Weighted clusters for a compass–Heisenberg-type model on a six-coordinated tetragonal net, K = (1, 1), J = 0.5

Spins 1/2 with Pauli matrices σ = (X, Y, Z) sit on an infinite six-coordinated tetragonal net. Its 3D cell has two sites (A1, A2), and A1(0,0,1) is A1 shifted by (0,0,1) cells. Each cell's six bonds form two symmetry classes:
class 1, K₁ = 1: x-bond A1–A1(0,0,1); y-bond A2–A2(0,1,0) (making chains)
class 2, K₂ = 1: x-bonds A1–A2, A1–A2(0,0,−1); y-bonds A1–A2(1,0,0), A1–A2(1,−1,0) (making a connected net)
H = Σ K σᵞᵢσᵞⱼ + J Σ σᵢ·σⱼ counts each bond once, with J = 0.5. Here γ is the bond's own axis. Bound the ground-state energy per site, e.

Bounds are rounded outwards (lower ones down, upper ones up), and a tiny safety margin can shift even round values. Unless stated otherwise, gaps and percentages come from the printed numbers.

Let k₁, k₂ be the means of ⟨σᵞσᵞ⟩ over each class and c₁, c₂ those of ⟨σ·σ⟩ over each class. Then e = k₁ + 2k₂ + 0.5 c₁ + c₂. A symmetry that permutes the bonds' axes permutes X, Y and Z with them, by a rotation that includes time reversal if the permutation is odd. One bond is diagonal in Bell states, with levels −2.5, −0.5, 1.5, 1.5. Term by term, e ≥ −3 × 2.5 = −7.5000.

Any state bounds e from above. These repeat a unit along the given cell vectors, perhaps with commuting or disjoint gates on top, so that interval arithmetic can evaluate them on the infinite lattice.
optimized unit | repeated by | e ≤
eight unentangled spins | (1,0,0) (0,2,0) (0,0,2) | −1.6180
eight spins with 24 commuting gates exp(−iθSᶻSᶻ), one a bond, in local axes | (1,0,0) (0,2,0) (0,0,2) | −1.8243
one 16-site cluster | (2,−1,0) (1,0,2) (0,2,0) | −1.7468
one 16-site and one 8-site cluster joined by six 4-site gates | (2,−2,0) (1,1,2) (0,1,−2) | −1.8135

For Anderson's cluster bound, spread one cell's total couplings, 2 for k₁, 4 for k₂, 1 for c₁ and 2 for c₂, over the matching terms in a cluster, to make an operator W. Averaged over its symmetry copies, ⟨W⟩ = 2e in the ground state, so e ≥ λ/2 for its lowest eigenvalue λ. The weights can be tuned, and other terms added with weights that cancel over equivalent places, since neither changes that average. These are six of 50 clusters tried with tuned weights, each the best trade-off of bound and simplicity in its size range, except V, picked as a weaker contrast:
I, A1 with four of its six neighbours: A1, A2, A2(0,0,−1), A1(0,0,1), A1(0,0,−1)
II, A1 with its six neighbours: A1, A2, A2(0,0,−1), A1(0,0,1), A1(0,0,−1), A2(1,0,0), A2(1,−1,0)
III, A1 with its six neighbours and two further sites: A1, A2(0,0,−1), A1(0,0,−1), A2(1,0,0), A2(1,−1,0), A2, A1(0,0,1), A2(1,0,−1), A2(1,−1,−1)
IV, a triangle with eight of its twelve neighbours: A1, A2, A1(0,0,1), A2(0,0,1), A2(0,0,−1), A1(0,0,−1), A1(0,0,2), A2(1,0,0), A2(1,−1,0), A2(1,0,1), A2(1,−1,1)
V, a class-1 bond with seven of its nine neighbours and two further sites: A1, A1(0,0,1), A2, A1(0,0,−1), A1(0,0,2), A2(1,0,0), A2(1,−1,0), A2(1,0,1), A2(1,−1,1), A1(1,0,1), A1(1,−1,1)
VI, a triangle with eight of its twelve neighbours and three further sites: A1, A2, A1(0,0,1), A2(1,0,0), A2(1,−1,0), A2(1,0,1), A2(1,−1,1), A1(1,0,1), A1(1,−1,1), A2(2,−1,1), A2(0,1,0), A2(0,−1,0), A1(−1,0,0), A1(−1,1,0)

The table has certified lower bounds on e, with the number of free weights in brackets. The gap is from a row's best bound to the best trial state's energy, relative to that energy's magnitude, 1.8243.
cluster | sites | bonds by class | equal weights | tuned weights | added pair terms | added four-site terms | gap | seconds
I | 5 | 2+4 | −2.5001 | −2.5001 (2) | −2.5001 (4) | none free | 37% | 0.1
II | 7 | 3+6 | −2.5001 | −2.2213 (6) | −2.2207 (12) | none free | 22% | 0.3
III | 9 | 4+8 | −2.5001 | −2.2156 (16) | −2.2118 (50) | not run | 21% | 2
IV | 11 | 5+10 | −2.5001 | −2.1912 (10) | −2.1804 (32) | not run | 20% | 3
V | 11 | 5+10 | −3.2890 | −2.3744 (8) | −2.3426 (28) | not run | 28% | 4
VI | 14 | 5+16 | −2.9512 | −2.2144 (14) | −2.2022 (64) | not run | 21% | 68
On IV, tuned weights close 46% of the gap from −2.5001 and added pair terms 1.6%. The 9 sites of III beat the 11 of V by 0.1308.

Number the sites of IV from 1 to 11. Each row's terms share its weight evenly.
for | terms | equal weight | mean in a ground state of that W | tuned weight
k₁ | 1–3 | 0.4 | −0.111 | 0.971
k₁ | 1–6, 3–7 | 0.8 | −0.111 | 0.39
k₁ | 8–9, 10–11 | 0.8 | −0.778 | 0.639
k₂ | 1–2, 2–3 | 0.8 | −0.444 | 1.521
k₂ | 1–5, 3–4 | 0.8 | −0.111 | 0.371
k₂ | 1–8, 1–9, 3–10, 3–11 | 1.6 | −0.111 | 1.766
k₂ | 4–7, 5–6 | 0.8 | −0.778 | 0.342
c₁ | 1–3 | 0.2 | −0.333 | 0.423
c₁ | 1–6, 3–7 | 0.4 | −0.333 | 0.442
c₁ | 8–9, 10–11 | 0.4 | −2.333 | 0.135
c₂ | 1–2, 2–3 | 0.4 | −1.333 | 0.644
c₂ | 1–5, 3–4 | 0.4 | −0.333 | 0.469
c₂ | 1–8, 1–9, 3–10, 3–11 | 0.8 | −0.333 | 0.707
c₂ | 4–7, 5–6 | 0.4 | −2.333 | 0.18
Equal weights let c₂ be −2.333 on 4–7 but −0.333 on the equivalent 1–8. Tuning gives these two terms the weights 0.090 and 0.18, and both means become −0.884 in a mixture of the tuned W's lowest states. With these rounded weights, interval Cholesky factorization proves W ≥ −4.3831, so e ≥ −2.1916. The table's −2.1912 comes from a separate certificate, with the weights tuned to seven decimals.

That optimum still tells apart operators that the lattice makes equivalent. Added terms equalize the sets (a) and (b) in turn, each the best of up to four tried, using two of the 22 further free weights.
set | added terms | mean just before its turn | weight
(a) | X₂X₈, X₂X₉, X₂X₁₀, X₂X₁₁ | 0.221 | 0.113
(a) | X₄X₁₀, X₄X₁₁, X₅X₈, X₅X₉ | −0.020 | −0.113
(b) | X₁X₁₀, X₁X₁₁, X₃X₈, X₃X₉ | 0.035 | 0.088
(b) | X₆X₈, X₆X₉, X₇X₁₀, X₇X₁₁ | −0.106 | −0.088
The 14 earlier weights are now 0.958, 0.372, 0.67, 1.548, 0.283, 1.745, 0.424, 0.381, 0.477, 0.142, 0.547, 0.524, 0.736, 0.193. With this rounding, W ≥ −4.3704, so e ≥ −2.1852, a gain of 0.0064. With unrounded weights, the two steps bring 45% and 55% of the gain. The table's −2.1804 comes from a separate certificate, with all 32 free weights tuned to seven decimals.

The best lower bound is the table's entry for IV with added pair terms, whose certificate isn't printed. So −2.1804 ≤ e ≤ −1.8243, which is 0.2063 to 0.5624 below the unentangled state's −1.6180. Diagonalizing 16 sites with periods (1,1,−1) (1,0,2) (1,−2,0) gives an uncertified −1.8314.
uncertified mean | optimum of cluster IV | best trial state | difference × coefficient in e
k₁ | −0.3000 | −0.8086 | −0.5086
k₂ | −0.3120 | −0.0389 | 0.5462
c₁ | −0.7447 | −1.0893 | −0.1723
c₂ | −0.8840 | −0.3933 | 0.4907
The last column adds up to 0.3560, which differs from cluster IV's gap of 0.3561 owing to rounding.

Retuning cluster IV, without added terms, at other values of J gives these bounds, beside its uncertified means:
J | e ≥ | k₁ | k₂ | c₁ | c₂
−0.1 | −1.0611 | −0.36 | −0.29 | 0.32 | 0.45
0.1 | −1.2059 | −0.42 | −0.28 | −0.80 | −0.75
0.3 | −1.6900 | −0.34 | −0.30 | −0.78 | −0.85
0.7 | −2.6976 | −0.29 | −0.32 | −0.74 | −0.90
0.9 | −3.2063 | −0.27 | −0.32 | −0.73 | −0.91
1.3 | −4.2273 | −0.26 | −0.32 | −0.73 | −0.91
Used as a trial state at another J, the original ground state has energy e + (c₁ + 2c₂)(J − 0.5), which can't be below that row's bound. Since e ≤ −1.8243, J = 1.3 gives c₁ + 2c₂ ≥ (−4.2273 + 1.8243)/0.8 ≥ −3.004 and J = 0.1 gives c₁ + 2c₂ ≤ (−1.2059 + 1.8243)/(−0.4) ≤ −1.546.